Model of an ion on its second red and first blue sidebands: lowest level of a sector

A doublet (σz = ±1, σ₊ = σ₋† = |↑⟩⟨↓|) couples to an untruncated oscillator a. In units of a's quantum,
H = a†a + 0.25σz + 0.2(a²σ₊ + a†²σ₋) + 0.2(a†σ₊ + aσ₋).
Enclose the lowest energy E among the states that H connects to |0,↓⟩ (no quanta).

Bounds are rounded outwards (lower ones down, upper ones up). Gaps, misses and percentage errors come from the printed numbers.

a²σ₊ annihilates |0,↓⟩, and a†σ₊ and a†²σ₋ alternately generate |0,↓⟩, |1,↑⟩, |3,↓⟩, |4,↑⟩, |6,↓⟩, …. In this chain d(n) = ⟨n|H|n⟩ and β(n) = ⟨n−1|H|n⟩², counting sites from 0.
|3j,↓⟩: d(2j) = 3j − 0.25, β(2j) = 0.04(3j)(3j−1).
|3j+1,↑⟩: d(2j+1) = (3j+1) + 0.25 = 3j + 1.25, β(2j+1) = 0.04(3j+1).
Thus d = −0.25, 1.25, 2.75, 4.25, 5.75, 7.25, 8.75, 10.25, … and β = 0, 0.04, 0.24, 0.16, 1.2, 0.28, 2.88, 0.4, ….

For any weight q > 0, a link can lower the energy by at most qψ(n)² + (β/q)ψ(n−1)², by a completed square. So H ≥ diag R, with R(n) = d(n) − q(n) − β(n+1)/q(n+1) and q(0) = 0. The weights q(2j) = 0.8(3j) and q(2j+1) = 0.8(3j+1) give
R(2j) = 3j − 0.25 − 0.8(3j) − 0.05 = 0.6j − 0.3,
R(2j+1) = 3j + 1.25 − 0.8(3j+1) − 0.05(3j+2) = 0.45j + 0.35.
So R = −0.3, 0.35, 0.3, 0.8, 0.9, … and E ≥ R(0) = −0.3.

Now keep sites 0 to 3 exact. Beyond site 3, R(n) ≥ R(4) = 0.9 ≥ x = −0.2778, so there the pivots of H − x, eliminated inwards by p(n) = d(n) − x − β(n+1)/p(n+1), are at least q(n). From q(4) = 4.8, rounding down:
p(3): 4.5278 − 1.2/4.8 → 4.2778
p(2): 3.0278 − 0.16/4.2778 → 2.9903
p(1): 1.5278 − 0.24/2.9903 → 1.4475
p(0): 0.0278 − 0.04/1.4475 → 0.0001
All are positive, so E ≥ −0.2778. The state ψ = (50, −7, 1) has Σψ² = 2550 and Σdψ² = −625 + 61.25 + 2.75 = −561, and the links subtract 2(350√0.04 + 7√0.24) ≥ 146.85, so ⟨H⟩ ≤ (−561 − 146.85)/2550 ≤ −0.2775.

The coupling lowers the level by S = d(0) − E ≈ 0.0276. Each row is a separate certificate, whose pivots keep more digits than the worked ones.
last site kept | lower (pivots) | upper (chain cut there) | gap/S | time
1 | −0.2781 | −0.2762 | 0.069 | 4 ms
2 | −0.277643 | −0.277617 | 9.4e-4 | 3 ms
3 | −0.2776363 | −0.2776352 | 4.0e-5 | 3 ms
4 | −0.2776360256 | −0.2776360184 | 2.6e-7 | 3 ms

The bound −0.3 misses by 81% of S, of which 56% is ⟨R⟩ − R(0) and 44% the dropped squares. Uncertified, ⟨a†a⟩ ≈ 0.0203 and ⟨σz⟩ ≈ −0.963.

Second-order perturbation theory about site 0 gives −0.25 − 0.04/1.5 ≈ −0.2766667, which is too high by 3.5% of S. Fourth order adds (0.04/1.5²)(0.04/1.5 − 0.24/3) ≈ −0.0009481, and the sum, −0.2776148, is too high by 0.077% of S.

With the couplings scaled by λ, new round weights, and the miss and S taken from each row's upper bound:
λ | bound from the least R | E | its miss/S
0.25 | −0.25313 | [−0.25168, −0.25167] | 87%
0.5 | −0.26250 | [−0.25673, −0.25672] | 86%
1.5 | −0.3500 | [−0.3151, −0.3150] | 54%
2 | −0.4500 | [−0.3733, −0.3732] | 62%
3 | −0.813 | [−0.585, −0.584] | 69%